30 spins with all-to-all anisotropic exchange: bounds from sums of squares

30 spins ½ in a fully symmetric state have ferromagnetic couplings along x and ferromagnetic ones along y, in a field (6, 0, 60). On the 31 states of S = 15, with [S_x, S_y] = iS_z,
H = −2 S_x² − S_y² − 6 S_x − 60 S_z.
Bound the lowest eigenvalue E.

Bounds are rounded outwards (lower ones down, upper ones up). Gaps and percentages come from the printed numbers, unless stated otherwise.

A coherent state along the unit vector n has ⟨S_x²⟩ = 217.5 n_x² + 7.5, so ⟨H⟩ = −435 n_x² − 217.5 n_y² − 90 n_x − 900 n_z − 22.5. At n = (0.51, 0, √0.7399), E ≤ −955.700. At the unrounded minimum the curvatures of ⟨H⟩/S are 26.856 and 40.761, so harmonic fluctuations would lower its −955.7005 by (√40.761 − √26.856)²/4, to −956.0618 (uncertified). With m the projection on the unrounded best n, the states m = 14 and 13 lie 33.8 and 69.1 above m = 15, and |⟨15|H|13⟩| ≈ 5.00. Mixing m ≥ 13 gives E ≤ −956.0675, m ≥ 11 gives E ≤ −956.0957, m ≥ 7 gives E ≤ −956.0987 and m ≥ −1 gives E ≤ −956.0988.

Berezin–Lieb. H is an integral over coherent-state projectors, which resolve the identity, of a function found by S_x → 16 n_x and S_x² → 16·16.5 n_x² − 8. So E is at least that function's minimum on the sphere. The function is −528 n_x² − 264 n_y² − 96 n_x − 960 n_z + 24. Adding 607.2 (n² − 1) and completing squares, E ≥ 24 − 607.2 − 48²/79.2 − 480²/607.2 ≥ −991.738.

Real squares. Adding 2.344 times the Casimir S_x² + S_y² + S_z² = 240 gives H + 562.56 = 0.344 S_x² + 1.344 S_y² + 2.344 S_z² − 6 S_x − 60 S_z. Completing each square, E ≥ −562.56 − 3²/0.344 − 30²/2.344 ≥ −972.682. Equality would need the sharp values S_x ≈ 8.72, S_y = 0 and S_z ≈ 12.8, against ΔS_x ΔS_y ≥ |⟨S_z⟩|/2 ≈ 6.4.

Complex squares are positive too, and bring in the commutators:
A = 0.301 S_x + 0.33 iS_y − 2.265, A†A = 0.090601 S_x² + 0.1089 S_y² − 1.36353 S_x − 0.09933 S_z + 5.130225,
B = 2.301 S_z − 1.47 iS_y − 29.835, B†B = 2.1609 S_y² + 5.294601 S_z² − 3.38247 S_x − 137.30067 S_z + 890.127225.
With 2.301 times the Casimir,
H + 552.24 = 0.301 S_x² + 1.301 S_y² + 2.301 S_z² − 6 S_x − 60 S_z = A†A/0.301 + B†B/2.301 + r S_y² − 2.265²/0.301 − 29.835²/2.301,
where r = 1.301 − 0.33²/0.301 − 1.47²/2.301 ≈ 9.3×10⁻⁵ > 0. So E ≥ −552.24 − 2.265²/0.301 − 29.835²/2.301 ≥ −956.128.

Diagonalization gives E ≤ −956.098808, which is about 0.398 below the best coherent state's −955.7005. Gaps are shares of that 0.398. The ground state's unrounded moments give ⟨A†A/0.301⟩ ≈ 0.015, ⟨B†B/2.301⟩ ≈ 0.013 and ⟨r S_y²⟩ ≈ 0.00055. The harmonic estimate is too high by 9.3%. The best sums of squares of polynomials of degree d in the spin give these bounds, beside the (uncertified) moments of their dual solutions. Each row has its own certificate, which isn't printed, so d = 1 can beat the rounded squares above.
d | operators | E ≥ | gap | ⟨S_x²⟩ | ⟨S_y²⟩ | ⟨S_z²⟩ | ⟨S_x⟩ | ⟨S_z⟩ | time
1 | 4 | −956.126974 | 7.1% | 63.65 | 5.89 | 170.45 | 7.52 | 12.96 | 20 ms
2 | 9 | −956.098812 | 0.0010% | 63.75 | 5.99 | 170.26 | 7.53 | 12.96 | 50 ms
exact | – | −956.098809 | – | 63.75 | 5.99 | 170.26 | 7.53 | 12.96 | –

For other spins, with the linear terms multiplied by S/15, the energy, that scale and each method's gap are below. The row S = 15 uses the figures above, and the others unrounded ones.
S | E ≤ | scale | Berezin–Lieb | real squares | d = 1 | d = 2
7/2 | −55.645 | 0.164 | 5688% | 2136% | 114% | ≤0.01%
15/2 | −243.885 | 0.258 | 7148% | 3113% | 20% | ≤0.01%
15 | −956.098 | 0.398 | 8955% | 4167% | 7.1% | 0.0010%
30 | −3786.508 | 0.684 | 10260% | 4931% | 3.1% | ≤0.01%
60 | −15071.256 | 1.26 | 11041% | 5391% | 1.4% | ≤0.01%